Covering a molecule with small reduced density matrices: 5 electrons in 6 orbitals of BeO⁺ at 1.50 Å

BeO⁺, with its nuclei 1.50 Å apart along z. We keep 5 electrons in 6 atom-centred combinations of ROHF/cc-pVDZ orbitals of the doublet, and freeze the other 6. They are 1 = px(O), 2 = sp(Be→O), 3 = sp(O→Be), 4 = py(O), 5 = sp(Be), 6 = py(Be).

H = Σ h_pq E_pq + ½ Σ (pq|rs)(E_pq E_rs − δ_qr E_ps), where E_pq = a_p†a_q + b_p†b_q, and a and b annihilate up and down electrons. Our bounds are for this finite model, defined by these rounded integrals, with h_pq = h_qp, (pq|rs) = (qp|rs) = (rs|pq) and all others zero. All energies are in millihartree.
h11 = −3342, h22 = −2095, h33 = −4067, h44 = −3488, h55 = −1523, h66 = −1688, h23 = −475, h25 = −90, h35 = 187, h46 = −79
(11|11) = 702, (11|22) = 384, (11|33) = 734, (11|44) = 683, (11|55) = 231, (11|66) = 283, (22|22) = 403, (22|33) = 435, (22|44) = 381, (22|55) = 292, (22|66) = 345, (33|33) = 1020, (33|44) = 789, (33|55) = 252, (33|66) = 314, (44|44) = 822, (44|55) = 223, (44|66) = 282, (55|55) = 433, (55|66) = 343, (66|66) = 375
(12|12) = 27, (13|13) = 93, (14|14) = 36, (15|15) = 2, (16|16) = 3, (23|23) = 17, (24|24) = 12, (25|25) = 8, (26|26) = 51, (34|34) = 104, (35|35) = 6, (36|36) = 2, (45|45) = 1, (46|46) = 5, (56|56) = 48
(11|23) = 15, (11|25) = 4, (11|35) = −32, (11|46) = −6, (22|23) = 38, (22|25) = 6, (22|35) = −17, (22|46) = 12, (33|23) = 24, (33|25) = −1, (33|35) = −52, (33|46) = −4, (44|23) = 10, (44|25) = 3, (44|35) = −35, (44|46) = −12, (55|23) = 10, (55|25) = −15, (55|35) = 15, (55|46) = −5, (66|23) = 21, (66|25) = 7, (66|35) = −3, (66|46) = 4
(12|13) = 19, (12|15) = 2, (13|15) = −1, (23|25) = −1, (23|35) = −4, (23|46) = 5, (24|26) = 17, (24|34) = 13, (24|36) = 2, (24|45) = −1, (24|56) = 5, (25|35) = −3, (25|46) = 1, (26|34) = 21, (26|36) = 1, (26|45) = −4, (26|56) = 29, (34|45) = −2, (34|56) = 5, (35|46) = −1, (45|56) = −6

We want to raise a lower bound on the energy E of the lowest doublet by treating small clusters of orbitals exactly. Which clusters should they be, and how much does it matter that they agree where they overlap? The variational 2-RDM (two-electron reduced density matrix) lower bound, or bootstrap, is a semidefinite program. Its unknowns are the one- and two-body moments (expectation values), and it minimizes ⟨H⟩ under conditions that the true state meets. The moments that it finds, the minimizer, need not be those of any state. They can be taken real, and averaged over spin rotations and the changes of orbitals' signs that leave H unchanged. For an open shell, averaging over rotations makes the program smaller but the bound weaker. We start with the sum rules ⟨N⟩ = 5, ⟨E_pq N⟩ = 5⟨E_pq⟩ and ⟨S²⟩ = ¾, and with ⟨O†O⟩ ≥ 0 for every O that removes two electrons (the P condition), adds two (Q) or moves one (G). At each step we try several further conditions, and keep the cheapest that gains at least nine tenths as much as the best.

For orbital 1, say, α1 = a1†a1, β1 = b1†b1, α1′ = 1 − α1, n1 = E11, m1 = 2 − n1, q1 = n1 − 1, S1 is its spin, and z1, s1 and d1 project on zero, single and double occupation. A configuration lists the number of electrons in each orbital. The upper bound comes from a truncated configuration-interaction (CI) trial state, here CI in the configurations 102200, 111200, 102101, 111101, 120200, 120101, 102002, 111002, 122000, 101210, 101111 and 110111, at −11577.049. Its main configurations, with their weights rounded down, are 102200 41.7%, 111200 31.5%, 102101 16.0%, 111101 6.6%, 120200 3.2%, 120101 0.36%. We build several such states with the help of full CI, which is affordable here, and pick one with a small error. Full CI also guides the search, by showing how much is left to gain. Numbers are computed in floating point unless they are called proved. Proved bounds are rounded outwards. Unproved energies and gains can be off by 1 in their last digit, as we round them so that they add up. Working uses the printed numbers, an expectation value given without working uses the unrounded moments, and a 0 may be a small number rounded.

Step 1. P, Q and G give −11579.739, which leaves a gap of 2.690. We show a few of the moments, rounded, in units of 10⁻⁴. We mostly pick ones that differ a lot from the trial state's, or that a test below depends on.
moment | meaning | trial state | minimizer
q1 | excess electrons in px(O) | 0 | 304
s1 | px(O) singly occupied | 10000 | 9694
q1q3 | excess electrons in px(O) times excess electrons in sp(O→Be) | 0 | 166
S1·S3 | spin correlation of px(O) and sp(O→Be) | 126 | 266
S2·S3 | spin correlation of sp(Be→O) and sp(O→Be) | −2854 | −2892
S2·S4 | spin correlation of sp(Be→O) and py(O) | −52 | −80
E53 | an electron from sp(O→Be) to sp(Be) | 109 | 71
Against the trial state, the minimizer changes the terms of H that move no electrons by −3.00. Among the others, it saves most on moving an electron from sp(O→Be) to sp(Be) (−0.55), then a pair from py(O) to sp(O→Be) (−0.49), then a pair from sp(Be→O) to py(Be) (−0.21).

Erdahl's T1 condition is ⟨O†O + OO†⟩ ≥ 0 for any sum O of products of three annihilators. The three-body terms cancel. T2 is like T1, but for products of a creator followed by two annihilators. The negative eigenvalues of the whole T1 matrix, over spin orbitals, add up to −347 in those units, with most weight on products of the orbitals 146 (21%), 123 (17%), 124 (12%) and 234 (11%). Those of T2 add up to −865, led by 1†23 (9%), 4†23 (9%), 2†23 (8%) and 3†14 (6%).

To find the numbered tests, we scan thousands of simple inequalities at the minimizer, and pick a few that it breaks, favouring short ones with a large estimated gain.

(1) This tests the spins and occupations of px(O), sp(Be→O) and sp(O→Be) with the T2 operators u = E13a2 and v = E12a3, writing (u,v) for ⟨u†v + vu†⟩.
(u,u) = ⟨½ − ½ q1q2 − ½ q1q3 + ½ q2q3 − 2 S1·S3⟩ = 5000 − ½(−148) − ½(166) + ½(−6131) − 2(266) = 1393.5
(v,v) = ⟨½ − ½ q1q2 − ½ q1q3 + ½ q2q3 − 2 S1·S2⟩ = 5000 − ½(−148) − ½(166) + ½(−6131) − 2(−246) = 2417.5
(u,v) = ⟨−¼ + ¼ q1q2 + ¼ q1q3 − ¼ q2q3 + S1·S2 + S1·S3 − S2·S3⟩ = −2500 + ¼(−148) + ¼(166) − ¼(−6131) + (−246) + 266 − (−2892) ≈ 1949
For O = 4u − 3v, (O,O) = 16(1393.5) + 9(2417.5) − 24(1949) = −2722.5, which is impossible. The trial state gives 849.

(2) An odd number of electrons in py(O) leaves a net spin. With Y = m4 − 1 and T = 2 S2 + 2 S3 + S4, Y + 2Tz is odd, so its square is at least 1, and averaging over rotations gives 3Y² + 4T² ≥ 3.
⟨Y²⟩ = ⟨1 − m4 + 2 z4⟩ = 10000 − 2708 + 2(60) = 7412
⟨T²⟩ = ⟨3 s2 + 3 s3 + ¾ s4 + 8 S2·S3 + 4 S2·S4 + 4 S3·S4⟩ = 3(3856) + 3(3873) + ¾(2587) + 8(−2892) + 4(−80) + 4(53) ≈ 1883
⟨3Y² + 4T² − 3⟩ = 3(7412) + 4(1883) − 30000 = −232, which is impossible. The trial state gives 310.

We can ask that a few orbitals have a positive reduced density matrix, with only the electron numbers and spins that the other orbitals can complete. Its higher moments are new unknowns, shared with any other condition on those orbitals.
A condition's cost is its number of Lagrange multipliers: one for an equation or inequality, and r(r + 1)/2 for each spin block with r rows, which makes 2034 for P, Q and G. Its least eigenvalue is that of its matrix at the current minimizer, in the moments' units, with a row for each distinct product of operators. Its gain is the rise in the bound when we add it and solve again. A density matrix has a row for each allowed state. Higher moments are chosen to make the least eigenvalue as large as possible, even where kept conditions share them.
We rank the small sets of orbitals by an estimate of their gain, and try the leading ones and a few others.
condition | cost | least eigenvalue | gain
density matrix of {1,2,3} | 104 | −3.5 | 0.765
density matrix of {2,3,4} | 104 | −0.86 | 0.629
density matrix of {2,3,6} | 104 | −0.93 | 0.499
density matrix of {4,5,6} | 104 | 0 | 0.000
We keep the density matrix of {1,2,3}, and the gap falls to 1.925.

T2′ extends T2 by letting each of its two squares add its own single annihilators, on any of the same orbitals, to O. Braces limit O to some orbitals. Doublet or quartet limits O to that spin. Three-positivity is ⟨O†O⟩ ≥ 0 for every O with terms of degree one and three, with the three-body moments as new unknowns.
How much of that density matrix was needed? Each of these follows from it, and is tried in its place.
condition | cost | least eigenvalue | gain | part of its gain
T1 on {1,2,3} | 37 | −29 | 0.379 | 50%
quartet T2 on {1,2,3} | 45 | −8.8 | 0.117 | 15%
density matrices of {1,2}, {1,3} and {2,3} | 45 | −0.97 | 0.027 | 4%
T2′ on {1,2,3} | 606 | −41 | 0.674 | 88%
T1 on {1,2,3} plus T2′ on {1,2,3} | 643 | – | 0.692 | 90%
three-positivity on {1,2,3} | 1094 | −24 | 0.724 | 95%

Step 2.
moment | meaning | trial state | minimizer
q1 | excess electrons in px(O) | 0 | 182
s1 | px(O) singly occupied | 10000 | 9816
q2m4 | excess electrons in sp(Be→O) times holes in py(O) | −1610 | −1744
S1·S4 | spin correlation of px(O) and py(O) | 182 | 297
E53 | an electron from sp(O→Be) to sp(Be) | 109 | 68

(3) An odd number of electrons in sp(Be→O), sp(O→Be) and py(O) leaves a net spin. With Y = q2 + q3 + m4 − 1 and T = S2 + S3 + S4, Y + 2Tz is odd, so 3Y² + 4T² ≥ 3.
⟨Y²⟩ = ⟨3 − 2 q2 − 2 q3 − m4 − s2 − s3 + 2 z4 + 2 q2q3 + 2 q2m4 + 2 q3m4⟩ = 7472
⟨T²⟩ = ⟨¾ s2 + ¾ s3 + ¾ s4 + 2 S2·S3 + 2 S2·S4 + 2 S3·S4⟩ = 1850
⟨3Y² + 4T² − 3⟩ = 3(7472) + 4(1850) − 30000 = −184, which is impossible. The trial state gives 193.

(4) This tests the spins and occupations of px(O), py(O) and py(Be) with the T1 operators u = b1a4a6 and v = a1b4a6.
(u,u) = ⟨β1α4α6 + β1′α4′α6′⟩ = ⟨¼ m4 + ¼ n6 − ¼ q1m4 + ¼ q1n6 − ¼ m4n6 − ⅓ S1·S4 − ⅓ S1·S6 + ⅓ S4·S6⟩ = ¼(2612) + ¼(2414) − ¼(210) + ¼(31) − ¼(2495) − ⅓(297) − ⅓(−288) + ⅓(−1727) ≈ 9.3
(v,v) = ⟨α1β4α6 + α1′β4′α6′⟩ = ⟨¼ m4 + ¼ n6 − ¼ q1m4 + ¼ q1n6 − ¼ m4n6 − ⅓ S1·S4 + ⅓ S1·S6 − ⅓ S4·S6⟩ = ¼(2612) + ¼(2414) − ¼(210) + ¼(31) − ¼(2495) − ⅓(297) + ⅓(−288) − ⅓(−1727) ≈ 969
(u,v) = ⟨−a1†b4†b1a4⟩ = ⟨⅔ S1·S4⟩ = ⅔(297) = 198
For O = 5u − v, (O,O) = 25(9.3) + 969 − 10(198) = −778.5, which is impossible. The trial state gives 257.

An independent density matrix keeps its higher moments to itself, which matters only if it has two or more orbitals in common with another.
condition | cost | least eigenvalue | gain if independent | gain
density matrix of {1,4,6} | 104 | −3.5 | – | 0.609
density matrix of {2,3,4} | 104 | −0.95 | 0.464 | 0.475
density matrix of {2,3,6} | 104 | −0.37 | 0.220 | 0.221
density matrix of {2,5,6} | 104 | 0 | – | 0.000
We keep the density matrix of {1,4,6}, and the gap falls to 1.316.

Step 3.
moment | meaning | trial state | minimizer
q1 | excess electrons in px(O) | 0 | 150
s1 | px(O) singly occupied | 10000 | 9849
q1n5 | excess electrons in px(O) times electrons in sp(Be) | 0 | −4
E53 | an electron from sp(O→Be) to sp(Be) | 109 | 70
E34² | a pair from py(O) to sp(O→Be) | −73 | −112

The negative eigenvalues of T1 add up to −130, led by 236 (19%), 123 (10%), 233 (10%) and 234 (9%). Those of T2 add up to −388, led by 4†23 (16%), 2†23 (9%), 6†23 (7%) and 3†23 (6%).

(5) X = q1 + n5, the electrons in px(O) and sp(Be) less 1, takes integer values, so X² ≥ X.
⟨X⟩ = ⟨q1 + n5⟩ = 150 + 21 = 171
⟨X²⟩ = ⟨1 + n5 − s1 + 2 d5 + 2 q1n5⟩ = 10000 + 21 − 9849 + 2(0) + 2(−4) = 164
⟨½X(X − 1)⟩ = ½(164) − ½(171) = −3.5, which is impossible. The trial state gives 0.

condition | cost | least eigenvalue | gain if independent | gain
density matrix of {1,5} | 15 | −0.47 | – | 0.009
density matrix of {1,2,4} | 104 | 0.02 | 0.000 | 0.003
density matrix of {2,3,4} | 104 | −0.58 | 0.230 | 0.259
density matrix of {2,3,6} | 104 | −0.28 | 0.181 | 0.187
density matrix of {2,4,5} | 104 | 0 | – | 0.000
We keep the density matrix of {2,3,4}, and the gap falls to 1.057.

Step 4.
moment | meaning | trial state | minimizer
q1 | excess electrons in px(O) | 0 | 125
s1 | px(O) singly occupied | 10000 | 9870
q1m4 | excess electrons in px(O) times holes in py(O) | 0 | 139
S1·S6 | spin correlation of px(O) and py(Be) | −204 | −260
E52 | an electron from sp(Be→O) to sp(Be) | 82 | 102
Against the trial state, the minimizer changes the terms of H that move no electrons by −0.80. Among the others, it saves most on moving an electron from sp(Be→O) to sp(Be) (−0.35), then an electron from sp(O→Be) to sp(Be) (−0.26), then a pair from sp(Be→O) to py(Be) (−0.19).

condition | cost | least eigenvalue | gain if independent | gain
density matrix of {1,5} | 15 | −0.25 | – | 0.003
density matrix of {1,2,4} | 104 | 0.09 | 0.000 | 0.000
density matrix of {1,2,5} | 104 | −0.11 | 0.009 | 0.011
density matrix of {1,2,6} | 104 | 0.09 | 0.000 | 0.001
density matrix of {1,3,6} | 104 | 0.12 | 0.000 | 0.000
density matrix of {2,3,6} | 104 | −0.14 | 0.055 | 0.057
We keep the density matrix of {2,3,6}, and the gap falls to 1.000.

In one more step we solve with 5 conditions, but the one that we would keep narrows the gap by under 1%. We stop without it.

These four additions cost 416. Leaving out each addition in turn would lose 0.410, 0.429, 0.129 and 0.057. For comparison, P, Q and G would leave 0.738 with the density matrices of all triples at a cost of 2080, or 0.665 with all of T1 at a cost of 2695, or 0.409 with all of T2′ at a cost of 30201.

For the member of the multiplet with Sz = S, which S₊ annihilates, instead of the average over rotations, P, Q and G alone would cost 5772 and leave an energy gap of 0.648.

For the conditions that we kept, the Lagrange multipliers write H as a constant plus terms with nonnegative expectation values (a sum-of-squares certificate, too long to print). Rounding them and the trial state, checking in exact arithmetic and rounding the result outwards proves −11578.049 ≤ E ≤ −11577.049.
Evaluating the certificate in the trial state shows where the remaining gap is, rounded so as to add up: 0.157 in P, 0.019 in Q, 0.407 in G, 0.126 in the density matrix of {1,2,3}, 0.110 in the density matrix of {1,4,6}, 0.129 in the density matrix of {2,3,4} and 0.052 in the density matrix of {2,3,6}. Full CI gives −11577.241, so 0.192 of the gap is the trial state's own error.